Charge transfer with three strictly correlated electrons on 9 sites of a triangular lattice

A finite lattice model has three electrons, at most two per site. Along two unit vectors at 60°, the sites are A (0,0), B (2,0), C (0,1), D (1,1), E (2,1), F (0,2), G (1,2), H (2,2), J (2,3):

  A   B
   C D E
    F G H
         J

The Coulomb pair energy 36/r is rounded to w = 36, 21, 18, 14, 12, 10, 8 at squared distances r² = 1, 3, 4, 7, 9, 12, 19. A pair on one site has w = 70. For 0 ≤ x ≤ 0.6 the mean occupations are ρ = A 0.2, B 0.5, C x, D 0.5, E 0.2, F 0.7 − x, G 0.3, H x, J 0.6 − x. A plan is a mixture of configurations (lists of occupied sites) with these means, and V(x) is the least mean repulsion of any plan.

The pair energies are
   A  B  C  D  E  F  G  H  J
A 70 18 36 21 14 18 14 10  8
B    70 21 36 36 18 21 18 12
C       70 36 18 36 21 14 10
D          70 36 36 36 21 14
E             70 21 36 36 18
F                70 36 18 14
G                   70 36 21
H                      70 36
J                         70

Lower bounds. For a potential u on the sites, let c be the least of repulsion minus summed u over the 156 configurations. Averaging over a plan gives V(x) ≥ c + Σ u_i ρ_i(x), a line of slope u_C + u_H − u_F − u_J. Each u below is optimal at the stated x, and a configuration that attains c is in brackets.
1. At x = 0, u = (1, 21, 13, 41, 29, 25, 31, 10, 0) has c = 71 − 73 = −2 (ADG) and Σuρ = 63.8 − 2x, so V ≥ 61.8 − 2x.
2. At x = 0.6, u = (3, 26, 22, 44, 38, 23, 29, 19, 0) has c = 71 − 85 = −14 (ADE) and Σuρ = 68 + 18x, so V ≥ 54 + 18x.
3. Lines 1 and 2 cross at x = 0.39, where u = (3, 23, 21, 43, 29, 25, 23, 10, 0) has c = 71 − 75 = −4 (ADE) and Σuρ = 63.8 + 6x, so V ≥ 59.8 + 6x.
4. Lines 1 and 3 cross at x = 0.25, where u = (3, 23, 15, 43, 29, 25, 29, 10, 0) has c = 71 − 75 = −4 (ADE) and Σuρ = 65.6, so V ≥ 61.6.
5. Lines 2 and 3 cross at x ≈ 0.48, where u = (3, 24, 22, 44, 30, 25, 23, 11, 0) has c = 71 − 77 = −6 (ADE) and Σuρ = 65 + 8x, so V ≥ 59 + 8x.

Upper bounds. At both ends, and wherever the highest line changes, a plan attains it:
x = 0: 0.4 BFJ + 0.2 ADG + 0.1 BFG + 0.1 DEF + 0.1 DEJ + 0.1 DFJ costs 0.4·44 + 0.2·71 + 0.1·75 + 0.1·93 + 0.1·68 + 0.1·64 = 61.8.
Lines 1 and 4, x = 0.2/2 = 0.1: 0.3 BFJ + 0.2 ADG + 0.1 BCG + 0.1 BFH + 0.1 DEF + 0.1 DEJ + 0.1 DFJ costs 0.3·44 + 0.2·71 + 0.1·63 + 0.1·54 + 0.1·93 + 0.1·68 + 0.1·64 = 61.6.
Lines 4 and 3, x = 1.8/6 = 0.3: 0.3 BCG + 0.2 BFH + 0.2 DFJ + 0.1 ADE + 0.1 ADH + 0.1 DEJ costs 0.3·63 + 0.2·54 + 0.2·64 + 0.1·71 + 0.1·52 + 0.1·68 = 61.6.
Lines 3 and 5, x = 0.8/2 = 0.4: 0.3 BCG + 0.2 ADH + 0.2 BFH + 0.1 CDJ + 0.1 DEF + 0.1 DEJ costs 0.3·63 + 0.2·52 + 0.2·54 + 0.1·60 + 0.1·93 + 0.1·68 = 62.2.
Lines 5 and 2, x = 5/10 = 0.5: 0.3 BCG + 0.2 BFH + 0.2 CDH + 0.1 ADE + 0.1 ADH + 0.1 DEJ costs 0.3·63 + 0.2·54 + 0.2·71 + 0.1·71 + 0.1·52 + 0.1·68 = 63.
x = 0.6: 0.2 BCG + 0.2 CDH + 0.1 ADE + 0.1 ADH + 0.1 BCH + 0.1 BDH + 0.1 BFH + 0.1 CEG costs 0.2·63 + 0.2·71 + 0.1·71 + 0.1·52 + 0.1·53 + 0.1·75 + 0.1·54 + 0.1·75 = 64.8.
Mixing neighbouring plans attains it in between, so V is exact throughout. Its greatest sag below its end-to-end chord is 1.7, and relative to that the largest gap was 66% with 2 lines, 18% with 3 and 9.8% with 4.

At a kink two potentials are optimal, so their difference stops a combination of counts n from fluctuating:
x | slope | in every optimal plan
0.1 | −2 → 0 | n(ABCD) − n(G) = 1
0.3 | 0 → 6 | n(C) − n(G) = 0
0.4 | 6 → 8 | n(AFGJ) = 1
0.5 | 8 → 18 | 4n(EH) + 3n(G) + n(B) − n(F) = 4, and also n(EGH) = 1
For any bias b between 8 and 18, V(x) − bx is least at x = 0.5.